A wire network of eight cells at flux 1/5 per square

· 1 1 2 3
4 1 5 2 ·
4 1 6 2 ·
7 7 8 · ·

Equal digits mark the unit squares of one cell, and thin wires follow the cells' outlines. With f = 1/5 flux quanta per square, bound the lowest eigenvalue λ of (−i d/ds − a)², where a is the vector potential along a wire and junctions are Kirchhoff. In a superconductor, λ sets the Little–Parks shift of Tc.

Bounds are rounded outwards (lower ones down, upper ones up). Percentages come from the printed bounds.

From the picture's lower left corner, the junctions are at A(3, 4), B(4, 4), C(1, 3), D(3, 3), E(4, 3), F(2, 2), G(3, 2), H(0, 1), I(1, 1), J(2, 1), K(3, 1), L(2, 0). A ring of length P whose flux is δ from an integer costs at least (2πδ/P)². Share out each wire's kinetic energy among rings:

cells enclosed | wires | P | flux | level | share | share×level ≥
2 | AB AD BE DG EK GK | 8 | 3/5 | π²/100 | 1/6 | 0.0164
3 | BE BE′ | 4 | 1/5 | π²/100 | 1/3 | 0.0328
4 | CH CI HI | 6 | 2/5 | 4π²/225 | 1/6 | 0.0292
7 | HI HL IJ JL | 6 | 2/5 | 4π²/225 | 1/6 | 0.0292
5, 6 | DF DG FJ GK JK | 6 | 2/5 | 4π²/225 | 1/6 | 0.0292
6, 8 | FG FJ GK JL KL | 6 | 2/5 | 4π²/225 | 1/6 | 0.0292
1, 2, 5 | AB AC BE CI EK FG FJ GK IJ | 14 | 8/5 | 4π²/1225 | 1/6 | 0.0053
1, 4, 5 | AC AD CH DG FG FJ HI IJ | 12 | 7/5 | π²/225 | 1/6 | 0.0073
1, 4, 5, 6 | AC AD CH DG GK HI IJ JK | 12 | 8/5 | π²/225 | 1/6 | 0.0073
1, 5, 6, 8 | AC AD CI DG GK IJ JL KL | 12 | 7/5 | π²/225 | 1/6 | 0.0073
2, 3, 5, 6, 8 | AB AD BE′ DF EK FJ JL KL | 14 | 7/5 | 4π²/1225 | 1/3 | 0.0107
1, 2, 4, 5, 6, 7 | AB AC BE CH EK HL JK JL | 16 | 13/5 | π²/400 | 1/6 | 0.0041
1, 2, 5, 6, 7, 8 | AB AC BE CI EK HI HL KL | 16 | 12/5 | π²/400 | 1/6 | 0.0041

No wire's shares may exceed 1 in all, and each wire collects share×level from every ring through it. The phase θ is for later.

wire | cells beside it | ℓ | θ = 2πf∫x dy | share used | cost per probability
AB | 2 | 1 | 0 | 1 | 0.0164 + 0.0053 + 0.0107 + 0.0041 + 0.0041 = 0.0406
AC | 1 | 3 | −2π/5 | 1 | 0.0053 + 0.0073 + 0.0073 + 0.0073 + 0.0041 + 0.0041 = 0.0354
AD | 1, 2 | 1 | −6π/5 | 1 | 0.0164 + 0.0073 + 0.0073 + 0.0073 + 0.0107 = 0.0490
BE | 2, 3 | 1 | −8π/5 | 1 | 0.0164 + 0.0328 + 0.0053 + 0.0041 + 0.0041 = 0.0627
BE′ | 3 | 3 | −2π | 2/3 | 0.0328 + 0.0107 = 0.0435
CH | 4 | 3 | 0 | 2/3 | 0.0292 + 0.0073 + 0.0073 + 0.0041 = 0.0479
CI | 1, 4 | 2 | −4π/5 | 2/3 | 0.0292 + 0.0053 + 0.0073 + 0.0041 = 0.0459
DF | 1, 5 | 2 | −4π/5 | 1/2 | 0.0292 + 0.0107 = 0.0399
DG | 2, 5 | 1 | −6π/5 | 5/6 | 0.0164 + 0.0292 + 0.0073 + 0.0073 + 0.0073 = 0.0675
EK | 2 | 3 | −16π/5 | 1 | 0.0164 + 0.0053 + 0.0107 + 0.0041 + 0.0041 = 0.0406
FG | 5, 6 | 1 | 0 | 1/2 | 0.0292 + 0.0053 + 0.0073 = 0.0418
FJ | 1, 6 | 1 | −4π/5 | 1 | 0.0292 + 0.0292 + 0.0053 + 0.0073 + 0.0107 = 0.0817
GK | 2, 6 | 1 | −6π/5 | 1 | 0.0164 + 0.0292 + 0.0292 + 0.0053 + 0.0073 + 0.0073 = 0.0947
HI | 4, 7 | 1 | 0 | 5/6 | 0.0292 + 0.0292 + 0.0073 + 0.0073 + 0.0041 = 0.0771
HL | 7 | 3 | 0 | 1/2 | 0.0292 + 0.0041 + 0.0041 = 0.0374
IJ | 1, 7 | 1 | 0 | 5/6 | 0.0292 + 0.0053 + 0.0073 + 0.0073 + 0.0073 = 0.0564
JK | 6, 8 | 1 | 0 | 1/2 | 0.0292 + 0.0073 + 0.0041 = 0.0406
JL | 7, 8 | 1 | −4π/5 | 1 | 0.0292 + 0.0292 + 0.0073 + 0.0107 + 0.0041 = 0.0805
KL | 8 | 2 | −6π/5 | 5/6 | 0.0292 + 0.0073 + 0.0107 + 0.0041 = 0.0513

The cheapest wire bounds the whole, so λ ≥ 0.0354, set by AC. From above, London's trial state has constant modulus. If its phase winds (1, 1, 0, 0, 0, 0, 1, 0) times around the cells, its loop currents 2πj obey Kirchhoff's equations, with lengths as resistances and winding − flux as the source:

10j₁ − j₂ − 2j₄ − 2j₅ − j₆ − j₇ = 1 − 4/5
−j₁ + 8j₂ − j₃ − j₅ − j₆ = 1 − 3/5
−j₂ + 4j₃ = −1/5
−2j₁ + 6j₄ − j₇ = −2/5
−2j₁ − j₂ + 4j₅ − j₆ = −1/5
−j₁ − j₂ − j₅ + 4j₆ − j₈ = −1/5
−j₁ − j₄ + 6j₇ − j₈ = 1 − 2/5
−j₆ − j₇ + 4j₈ = −1/5

Thus j ≈ (0.00240, 0.02910, −0.04273, −0.05185, −0.05860, −0.06829, 0.08408, −0.04605), and Σj×(right side) ≈ 0.1264. Times 4π², over the total length 32, this gives λ ≤ 0.1560. The windings (1, 1, 0, 1, 0, 0, 0, 0) give the next-lowest value, 0.1826.

Solving on each wire gives an exact count. The levels below k² number Σ⌊kℓ/π⌋ plus the negative pivots of the Hermitian matrix with diagonal Σ cot kℓ and off-diagonals −Σexp(iθ)/sin kℓ.

Here every kℓ is below π, so only the pivots count.

k | pivots, A to L | count
0.3377 | 6.32, 4.88, 2.21, 4.84, 1.12, 6.28, 4.09, 3.27, 3.92, 6.28, 1.44, 0.0041 | 0
0.3378 | 6.32, 4.88, 2.21, 4.83, 1.12, 6.27, 4.09, 3.26, 3.92, 6.28, 1.43, −0.022 | 1

The count gives 0.114041 ≤ λ ≤ 0.114109. The rings reach 31% of that upper bound, and London's exceeds it by 37%.

The three methods at this and other fields:

flux f | rings' bound, best shares | λ | London's bound | windings
1/16 | 0.0256 | 0.0574 to 0.0575 | 0.0701 | (0, 0, 0, 0, 0, 0, 0, 0)
1/8 | 0.0544 | 0.101 to 0.102 | 0.111 | (1, 0, 0, 0, 0, 0, 0, 0)
3/16 | 0.0516 | 0.112 to 0.113 | 0.158 | (1, 1, 0, 0, 0, 0, 1, 0)
1/5 | 0.0381 | 0.114041 to 0.114109 | 0.156 | (1, 1, 0, 0, 0, 0, 1, 0)
1/4 | 0.0607 | 0.142 to 0.143 | 0.208 | (1, 1, 0, 0, 0, 0, 1, 0)
3/8 | 0.0576 | 0.138 to 0.139 | 0.256 | (1, 1, 0, 1, 0, 1, 1, 0)
1/2 | 0.0585 | 0.0898 to 0.0899 | 0.277 | (2, 2, 0, 1, 0, 1, 1, 0)